Free energy of a five-colour plaquette model on the square lattice

Each site of the infinite square lattice has one of the colours a, b, c, d, e. Counting the distinct colours in it, each 2×2 block has Boltzmann weight 2 with one colour, three colours or four colours; 1 with two colours. Bound κ = lim Z^(1/N), where Z sums these weights on a rectangle of N sites with free boundaries. The free energy per site is −kT ln κ.

Bounds are rounded outwards (lower ones down, upper ones up), and the gaps between them come from the printed numbers.

Let λₙ and μₙ be the growth factors of Z per row on an open strip and on a cylinder, with rows of n sites. Building Z column by column instead uses a matrix S that is symmetric, because the weights are mirror symmetric. Rayleigh's principle for S, with half of a strip as trial vector, gives κ^(n−m) ≥ λₙ/λₘ for odd m < n, and tr Sⁿ gives κⁿ ≤ μₙ for even n (Calkin–Wilf).

Each growth factor is the top eigenvalue of a transfer matrix T. Rows equivalent under spatial symmetry or any permutation of the states form one class. Entry (i, j) sums the weights of all rows of class j that can follow one of class i.

Strip of 1, on a alone: λ₁ = 5.
Strip of 2, on aa, ab: T = [6 32; 8 38], so λ₂ = 22 + 16√2 ≈ 44.627.
Cylinder of 2, joined both ways round, on aa, ab: T = [8 56; 14 74], so μ₂ = 41 + √1873 ≈ 84.278.
Strip of 3, on aaa, aab, aba, abc: T = [8 72 56 156; 9 98 62 183; 14 124 74 216; 13 122 72 217] maps (16, 19, 23, 23) to (6372, 7641, 9250, 9173), so 6372/16 ≤ λ₃ ≤ 9250/23. Numerically, λ₃ ≈ 400.26.
Cylinder of 3, on aaa, aab, abc: T = [12 180 264; 15 295 348; 22 348 413] has the characteristic factor x³ − 720x² + 719x + 63528, so μ₃ ≈ 718.88.
Cylinder of 4, on aaaa, aaab, aabb, aabc, abab, abac, abcd: T = [20 272 128 1152 200 984 768; 17 508 234 1776 218 1215 1104; 16 468 247 1812 194 1152 1128; 24 592 302 2204 224 1344 1336; 50 872 388 2688 290 1632 1536; 41 810 384 2688 272 1601 1552; 32 736 376 2672 256 1552 1593] maps (3, 4, 4, 5, 6, 6, 6) to (19132, 27121, 26812, 32092, 39378, 38889, 38310), so 19132/3 ≤ μ₄ ≤ 27121/4. Numerically, μ₄ ≈ 6470.9.

Each eigenvalue lies between a Rayleigh quotient and the largest ratio (Tv)ᵢ/vᵢ of a positive vector (Collatz–Wielandt), and what follows uses those enclosures unrounded, or the exact values. The table takes the best m, and gives the least gap so far in ln κ over the estimated entropy, Δ ≈ 1.57 per site. The time at n = 5 includes finding μ₅.
n | m | κ ≥ | κ ≤ | gap/Δ | time
2 | 1 | 8.9254 | 9.1804 | 1.8% | <0.01 s
3 | 1 | 8.9471 | – | 1.6% | <0.01 s
4 | 3 | 8.9678 | 8.9690 | 0.0085% | 0.03 s
5 | 3 | 8.9678 | – | 0.0085% | 0.1 s
6 | 5 | 8.9679030 | 8.9679130 | 7.1×10⁻⁵% | 0.6 s
7 | 5 | 8.9679030 | – | 7.1×10⁻⁵% | 0.5 s
8 | 7 | 8.96790303 | 8.96790316 | 9.2×10⁻⁷% | 22 s

Parity matters here: λ₃/λ₂ = 8.9689 exceeds κ and μ₃^(1/3) = 8.9581 is below κ.

Altogether 2.193651872 ≤ ln κ ≤ 2.193651888. With all weights raised to the powers 1 ∓ 0.0005, μ₈ gives κ ≤ 8.96512131 and κ ≤ 8.97068600. As ln κ is convex in that power, chords to κ ≥ 8.96790303 bound its slope, the mean log weight per site: 0.620468 ≤ ⟨ln w⟩ ≤ 0.620555. So the entropy has 1.573096 ≤ ln κ − ⟨ln w⟩ ≤ 1.573184.